Four estimates tested against bounds for the transverse-field Ising model on a hexagon

The bonds ⟨ij⟩ are 1–2, 1–6, 2–3, 3–4, 4–5, 5–6. With Pauli matrices, H = Σ J ZᵢZⱼ − Σ h Xᵢ. On which side of the lowest eigenvalue E₀ do the usual estimates from three moments of a state φ fall?
  (a) J = −1; h = 2; φ is spread over all configurations
  (b) J = −1; h = 4; φ is built from a configuration of lowest energy

Bounds are rounded outwards (lower ones down, upper ones up), while estimates and Ritz values are rounded to the nearest. Percentages come from the rounded numbers as printed.

(a) No off-diagonal element is positive, so by Perron–Frobenius some ground state is nonnegative and has every symmetry. Up to the site permutations (1 2 3 4 5 6) and (1 3)(4 6), and flipping all spins, the amplitudes (with their weights) are ψ₁ on ↑↑↑↑↑↑ (2), ψ₂ on ↓↑↑↑↑↑ (12), ψ₃ on ↓↓↑↑↑↑ (12), ψ₄ on ↓↑↓↑↑↑ (12), ψ₅ on ↓↑↑↓↑↑ (6), ψ₆ on ↓↓↓↑↑↑ (6), ψ₇ on ↓↓↑↓↑↑ (12), ψ₈ on ↓↑↓↑↓↑ (2). The weight w counts the configurations that share an amplitude. H is symmetric for the squared norm Σ wψ², and ⟨H⟩ = Σ wψ(Hψ)/Σ wψ². On the amplitudes, H acts as
  (Hψ)₁ = −6ψ₁ − 12ψ₂
  (Hψ)₂ = −2ψ₁ − 2ψ₂ − 4ψ₃ − 4ψ₄ − 2ψ₅
  (Hψ)₃ = −4ψ₂ − 2ψ₃ − 4ψ₆ − 4ψ₇
  (Hψ)₄ = −4ψ₂ + 2ψ₄ − 2ψ₆ − 4ψ₇ − 2ψ₈
  (Hψ)₅ = −4ψ₂ + 2ψ₅ − 8ψ₇
  (Hψ)₆ = −8ψ₃ − 4ψ₄ − 2ψ₆
  (Hψ)₇ = −4ψ₃ − 4ψ₄ − 4ψ₅ + 2ψ₇
  (Hψ)₈ = −12ψ₄ + 6ψ₈

φ = (1, 1, 1, 1, 1, 1, 1, 1) has Hφ = (−18, −14, −14, −10, −10, −14, −10, −6) and H²φ = (276, 180, 180, 116, 116, 180, 116, 84). Its means of H, H² and H³ are −768/64, 9600/64, −121344/64, so its energy is η = −12, with variance σ² = 6 and third central moment κ = 48. In the span of φ and Hφ, the Ritz values are η + y ± √(y² + σ²) with y = κ/(2σ²), here −8 ± √(16 + 6) ≈ −12.690, −3.310, and φ's squared overlap with the lower state is p = [1 + y/√(y² + σ²)]/2 ≈ 0.926.

For any positive ψ, the lowest level is a weighted average of the entry-by-entry ratios Hψ/ψ, as the overlap of ψ with that nonnegative ground state shows. So the least ratio is a lower bound (Barta), while ⟨H⟩ is an upper bound. ψ = (54, 31, 29, 19, 18, 29, 18, 13) gives Hψ = (−696, −398, −370, −242, −232, −366, −228, −150), with ratios of about −12.89, −12.84, −12.76, −12.74, −12.89, −12.62, −12.67, −11.54. The least gives E₀ ≥ −116/9 ≥ −12.8889, and ⟨H⟩ = (−75168 − 148056 − 128760 − 55176 − 25056 − 63684 − 49248 − 3900)/(5832 + 11532 + 10092 + 4332 + 1944 + 5046 + 3888 + 338) ≤ −12.7673.

Hence −12.8889 ≤ E₀ ≤ −12.7673, a gap of 1.8% of the trial energy's depth below the best unsymmetrized configuration (at −6). Numerically (uncertified) E₀ ≈ −12.7694, so the lower bound has 98% of the slack.

Set against that enclosure, the estimates from φ (with the Ritz values and p unrounded) are
  Weinstein, η − σ: −14.449, below E₀
  Temple, η − σ²/(β − η) with the upper Ritz value for β: −12.690, above E₀
  Davidson, which multiplies the lower Ritz value's gain on η by 2 − p: −12.741, above E₀
  connected moments, η − σ⁴/κ: −12.750, above E₀
Temple's formula has returned the lower Ritz value, an upper bound: it needs a β that is at most the second level.

(b) Now
  (Hψ)₁ = −6ψ₁ − 24ψ₂
  (Hψ)₂ = −4ψ₁ − 2ψ₂ − 8ψ₃ − 8ψ₄ − 4ψ₅
  (Hψ)₃ = −8ψ₂ − 2ψ₃ − 8ψ₆ − 8ψ₇
  (Hψ)₄ = −8ψ₂ + 2ψ₄ − 4ψ₆ − 8ψ₇ − 4ψ₈
  (Hψ)₅ = −8ψ₂ + 2ψ₅ − 16ψ₇
  (Hψ)₆ = −16ψ₃ − 8ψ₄ − 2ψ₆
  (Hψ)₇ = −8ψ₃ − 8ψ₄ − 8ψ₅ + 2ψ₇
  (Hψ)₈ = −24ψ₄ + 6ψ₈

φ = (1, 0, 0, 0, 0, 0, 0, 0) has Hφ = (−6, −4, 0, 0, 0, 0, 0, 0) and H²φ = (132, 32, 32, 32, 32, 0, 0, 0). Its means of H, H² and H³ are −12/2, 264/2, −3120/2, so η = −6, with σ² = 96 and κ = 384. The Ritz values are −4 ± √(4 + 96) ≈ −14.000, 6.000, and p ≈ 0.600.

ψ = (56, 43, 42, 34, 33, 42, 33, 27) gives Hψ = (−1368, −1050, −1028, −816, −806, −1028, −806, −654), with ratios of about −24.43, −24.42, −24.48, −24, −24.42, −24.48, −24.42, −24.22. The least gives E₀ ≥ −514/21 ≥ −24.4762, and ⟨H⟩ = (−153216 − 541800 − 518112 − 332928 − 159588 − 259056 − 319176 − 35316)/(6272 + 22188 + 21168 + 13872 + 6534 + 10584 + 13068 + 1458) ≤ −24.3755.

Hence −24.4762 ≤ E₀ ≤ −24.3755, a gap of 0.55% of the trial energy's depth below the best unsymmetrized configuration (at −6). Numerically E₀ ≈ −24.3767, so the lower bound has 99% of the slack.

Set against that enclosure, the estimates from φ (with the Ritz values and p unrounded) are
  Weinstein: −15.798, above E₀
  Temple: −14.000, above E₀
  Davidson: −17.200, above E₀
  connected moments: −30.000, below E₀
Weinstein's interval η ± σ always holds some level, but here not the lowest.